Li₂⁵⁺ at a bond length of 5, lowest πg state: a lower bound from the local energy, built term by term

An electron moves around two fixed nuclei on the z axis: A, of charge 3, at z = −2.5, and B, of charge 3, at z = 2.5. Its distances are a from A and b from B. E is the lowest level with angular momentum 1 about the z axis that is odd in z. In atomic units, without the constant Coulomb energy between A and B,
  H = −∇²/2 + V, with V = −3/a − 3/b.
A large variational calculation gives E ≈ −1.70018 (computed), and the continuum for this symmetry starts at 0. The task is to prove a lower bound without a basis set.

Use the prolate spheroidal coordinates λ = (a + b)/5 and μ = (a − b)/5, and let p = λ² − μ², so that λ ≥ 1, −1 ≤ μ ≤ 1 and V = −12λ/(5p). The lowest state is unique and has no nodes beyond those that its symmetry forces, so it is χ times a function of λ and μ that is even in μ, where χ = (x + iy)z. As ∇²χ = 0, ∇²(χf) = χΔf, where Δf = ∇²f + 2∇χ·∇f/χ. Then
  |∇λ|² = 4(λ² − 1)/(25p), |∇μ|² = 4(1 − μ²)/(25p), ∇λ·∇μ = 0, Δλ = 24λ/(25p) − 8/(25λp), Δμ = 8/(25μp) − 24μ/(25p).

The local energy of φ = χ exp(−S) is
  W = Hφ/φ = V + ΔS/2 − |∇S|²/2.
For any state ψ of this form, integration by parts gives ⟨ψ|H − W|ψ⟩ = ∫|∇ψ − ψ∇φ/φ|²/2 ≥ 0, so E ≥ inf W (Barta's inequality). Here S must be finite inside the region. It may have cusps, but no kink across a surface, which would add a delta function to W. W is concave in the coefficients of S, so optimizing them is a convex problem with one constraint for each configuration, and only a few constraints are active. Adding a multiple of f to S changes W at the rate Δf/2 − ∇S·∇f. It can raise the best bound by at most its coefficient times the sum of these rates, weighted by the active constraints' Lagrange multipliers. Limits are for ε → 0⁺. Where W diverges, the constraint is that its leading coefficient is not negative, and the rates are those of that coefficient. The rates use the printed coefficients. Multipliers and optimized values are only computed. The multipliers add up to 1, apart from those where W diverges, and negligible ones are left out. “Proved” means that W ≥ the bound, with its denominators cleared, was verified rigorously for all configurations by Bernstein subdivision. Proved bounds are rounded down, and the gaps and their percentages come from the bounds and E as printed.

Start with S = αλ, for which
  W = −4α/(25λp) − 2α²(λ² − 1)/(25p) + 12(α − 5)λ/(25p).
With α = 7.5, E ≥ −4.5 is proved, which leaves a gap of 2.8 to the computed E.
At the optimum, the active constraints are:
  (1) λ = 1/ε + 1, μ = 0 (far away, in the midplane): W → −2α²/25, multiplier 1
  (2) λ = 1 + ε, μ = 1 (at B): εW → 4α/25 − 6/5, multiplier 7.5

Each new term comes from a scan of simple ones, with constants sized from the variational wave function. Every candidate in turn is added, with all the coefficients roughly optimized, and one is picked by how much of the gap it closes, with a penalty for a long Δf. The other candidates shown are sampled afterwards, favouring those that gain, but leaving out any that beat it or nearly tie. Pairs of the candidates shown are tried too, though some may be skipped. A pair is kept only if it looks clearly better than those tried that include the term picked and have no tiny coefficient. The search also tries dropping a term that it added earlier, or changing any constant in it. These tries are reported only when they are adopted.

Round 1. About 35 candidates are tried for a term βf, including these:
  f = μ²/λ, Δf = 24(1/λ − 3μ²/λ)/(25p).
  f = λ², Δf = 8(7λ² − 3)/(25p). It makes ε²W → −8β²/25 at λ = 1/ε + 1, μ = 0, so β = 0.
  f = ln(2 − μ²), Δf = (8(7μ² − 3)/(2 − μ²) + 16(μ⁴ − μ²)/(2 − μ²)²)/(25p).
  f = ln(2 + μ²), Δf = (8(3 − 7μ²)/(2 + μ²) + 16(μ⁴ − μ²)/(2 + μ²)²)/(25p).
  f = 1/(4 + μ) + 1/(4 − μ), Δf = −192(16 − 37μ² + μ⁴)/(25(λ² − μ²)(μ² − 16)³).
  f = μ⁴/λ², Δf = 8(10μ²/λ² − μ⁴/λ⁴ − 21μ⁴/λ²)/(25p).
  f = μ⁴, Δf = 16(5μ² − 9μ⁴)/(25p).
With all the coefficients optimized again:
  f | rates at (1), (2) | weighted sum | best β | bound
  μ²/λ | 0, −0.48 | −3.6 | −1.6 | −1.91
  ln(2 − μ²) | 0, 0.32 | 2.4 | 2.0 | −1.96
  ln(2 + μ²) | 0, −0.11 | −0.83 | −4.1 | −1.84
  1/(4 + μ) + 1/(4 − μ) | 0, −0.011 | −0.083 | −43 | −1.88
  μ⁴/λ² | 0, −0.96 | −7.2 | −1.2 | −2.03
  μ⁴ | 0, −0.64 | −4.8 | −0.95 | −2.06
Keep ln(2 + μ²), so that S = αλ + β ln(2 + μ²).
With β = −4.06 and α = 4.8, E ≥ −1.847 is proved, which leaves a gap of 0.15.
At the optimum, the active constraints are:
  (1) λ = 1, μ = 0.3 (between A and B, 1.8 from B): multiplier 0.51
  (2) λ = 21, μ = 0 (in the midplane): multiplier 0.49
  (3) λ = 1 + ε, μ = 1 (at B): εW → 4α/25 − 8β/75 − 6/5, multiplier 1.2
Constraint (1) lies on λ = 1, where
  W = 4(2α − 15)/(25(1 − μ²)) + 8β/(25(1 − μ²)(2 + μ²)) − 24βμ²/(25(1 − μ²)(2 + μ²)) + 4β/(25(2 + μ²)) − 8(β² + β)μ²/(25(2 + μ²)²).

Round 2. About 30 candidates are tried for a term γf, including these:
  f = ln(0.5 + μ²), Δf = (8(3 − 7μ²)/(0.5 + μ²) + 16(μ⁴ − μ²)/(0.5 + μ²)²)/(25p).
  f = μ⁶, Δf = 24(7μ⁴ − 11μ⁶)/(25p).
  f = 1/λ, Δf = −16/(25λp).
  f = ln(0.2 + μ²), Δf = (8(3 − 7μ²)/(0.2 + μ²) + 16(μ⁴ − μ²)/(0.2 + μ²)²)/(25p).
With all the coefficients optimized again:
  f | rates at (1), (2), (3) | weighted sum | best γ | bound
  ln(0.5 + μ²) | 0.81, 0.0022, −0.21 | 0.16 | 0.31 | −1.823
  μ⁶ | 0.028, 0, −0.96 | −1.1 | −0.028 | −1.817
  1/λ | −0.35, 0.0017, −0.16 | −0.37 | −0.36 | −1.729
  ln(0.2 + μ²) | 1.5, 0.0054, −0.27 | 0.44 | 0.14 | −1.826
Keep 1/λ, so that S = αλ + β ln(2 + μ²) + γ/λ.
With γ = −0.35, β = −3.813 and α = 4.62, E ≥ −1.73 is proved, which leaves a gap of 0.030.
At the optimum, the active constraints are:
  (1) λ = 1.22, μ = 0 (in the midplane): multiplier 0.63
  (2) λ = 1.216, μ = 1 (on the axis, 0.54 from B): multiplier 0.23
  (3) λ = 3, μ = 0 (in the midplane): multiplier 0.14
Constraint (1) lies on μ = 0, where
  W = 4γ(λ² − 1)/(25λ⁵) + 4γ/(25λ⁵) − 4(α + 3γ)/(25λ³) + 6β/(25λ²) + 12(α − 5)/(25λ) − 2(α − γ/λ²)²(λ² − 1)/(25λ²).

Round 3. Try other constants in the term ln(2 + μ²), written as ln(k + μ²):
  k = 0.3: −2.2564
  k = 1: −1.8521
  k = 5: −1.7137
  k = 10: −1.7227
Keep k = 5, so that S = αλ + β ln(5 + μ²) + γ/λ.
With γ = −0.35, β = −8 and α = 4.59, E ≥ −1.7142 is proved, which leaves a gap of 0.014.
At the optimum, the active constraints are:
  (1) λ = 1.217, μ = 0.78 (1.1 from B): multiplier 0.85
  (2) λ = 2.8, μ = 0.8 (5.0 from B): multiplier 0.15

Round 4. About 25 candidates are tried for a term δf, including these:
  f = μ⁶.
  f = μ²/(2 + μ²), Δf = (8(3 − 7μ²)/(2 + μ²) + 8(11μ⁴ − 7μ²)/(2 + μ²)² + 32(μ⁴ − μ⁶)/(2 + μ²)³)/(25p).
  f = ln(0.5 + λ² − μ²), Δf = (16(λ² − μ² − λ⁴ + μ⁴)/(0.5 + λ² − μ²)² − 8(6 − 7λ² − 7μ²)/(0.5 + λ² − μ²))/(25p).
  f = μ⁴.
With all the coefficients optimized again:
  f | rates at (1), (2) | weighted sum | best δ | bound
  μ⁶ | 0.34, 0.035 | 0.29 | 0.023 | −1.7079
  μ²/(2 + μ²) | −0.014, −0.0033 | −0.012 | −0.92 | −1.7024
  ln(0.5 + λ² − μ²) | 0.031, −0.40 | −0.034 | −0.023 | −1.7130
  μ⁴ | 0.20, 0.016 | 0.17 | 0.056 | −1.7055
Keep μ²/(2 + μ²), so that S = αλ + β ln(5 + μ²) + γ/λ + δμ²/(2 + μ²).
With δ = −0.9, γ = −0.34, β = −6.578 and α = 4.577, E ≥ −1.7026 is proved, which leaves a gap of 0.0024.
At the optimum, the active constraints are:
  (1) λ = 1.217, μ = 0.68 (1.3 from B): multiplier 0.72
  (2) λ = 2.6, μ = 0.7 (4.8 from B): multiplier 0.16
  (3) λ = 1.22, μ = 1 (on the axis, 0.55 from B): multiplier 0.12
Constraint (3) lies on μ = 1, where
  W = 4γ/(25λ³) + 4γ/(25λ³(λ² − 1)) − 4(α + 3γ)/(25λ(λ² − 1)) − 8(3β + 4δ)/(225(λ² − 1)) + 12(α − 5)λ/(25(λ² − 1)) − 2(α − γ/λ²)²/25.

Round 5. Try other constants in the term ln(5 + μ²), written as ln(k + μ²):
  k = 2: −1.70412
  k = 10: −1.70114
  k = 30: −1.70136
Keep k = 10, so that S = αλ + β ln(10 + μ²) + γ/λ + δμ²/(2 + μ²).
With δ = −1.46, γ = −0.342, β = −10.703 and α = 4.575, E ≥ −1.70119 is proved, which leaves a gap of 0.0010.
At the optimum, the active constraints are:
  (1) λ = 1.217, μ = 0.68 (1.3 from B): multiplier 0.72
  (2) λ = 2.6, μ = 0.7 (4.8 from B): multiplier 0.16
  (3) λ = 1.22, μ = 1 (on the axis, 0.55 from B): multiplier 0.12

Round 6. About 19 candidates are tried for a term ηf, including these:
  f = λ². It makes ε²W → −8η²/25 at λ = 1/ε + 1, μ = 0, so η = 0.
  f = 1/(1.3 + μ) + 1/(1.3 − μ), Δf = −24960(169 − 361μ² + 100μ⁴)/((100μ² − 169)³(λ² − μ²)).
  f = μ²/(0.5 + μ²), Δf = 48(1 − 3μ² − 2μ⁴)/(25(1 + 2μ²)³(λ² − μ²)).
  f = μ⁴.
  f = λμ², Δf = 8(3λ − μ²/λ − 4λμ²)/(25p).
  f = ln(1 + λ² − μ²), Δf = (16(λ² − μ² − λ⁴ + μ⁴)/(1 + λ² − μ²)² − 8(6 − 7λ² − 7μ²)/(1 + λ² − μ²))/(25p).
  f = μ⁶.
With all the coefficients optimized again:
  f | rates at (1), (2), (3) | weighted sum | best η | bound
  1/(1.3 + μ) + 1/(1.3 − μ) | 0.56, 0.087, −7.2 | −0.45 | −0.00086 | −1.70101
  μ²/(0.5 + μ²) | 0.019, 0.00066, −0.29 | −0.021 | −0.012 | −1.70091
  μ⁴ | 0.34, 0.052, −2.6 | −0.059 | −0.0068 | −1.70095
  λμ² | 0.278, −0.170, −1.44 | 0.00016 | no gain (meaning under about 1% of what is left to gain)
  ln(1 + λ² − μ²) | −0.0367, −0.372, 1.04 | 0.039 | 0.0028 | −1.70111
  μ⁶ | 0.34, 0.057, −3.9 | −0.21 | −0.0016 | −1.70097
Keep μ²/(0.5 + μ²), so that S = αλ + β ln(10 + μ²) + γ/λ + δμ²/(2 + μ²) + ημ²/(0.5 + μ²).
With η = −0.0125, δ = −1.424, γ = −0.342, β = −10.763 and α = 4.5745, E ≥ −1.70092 is proved, which leaves a gap of 0.00074.

In all, S = 4.5745λ − 10.763 ln(10 + μ²) − 0.342/λ − 1.424μ²/(2 + μ²) − 0.0125μ²/(0.5 + μ²)
gives E ≥ −1.70092. The gap is 0.026% of the first one, and 0.044% of the binding energy. Optimized, all the terms give −1.70091, and leaving out one that was added earlier would give:
  without ln(10 + μ²): −1.743
  without 1/λ: −1.816
  without μ²/(2 + μ²): −1.7118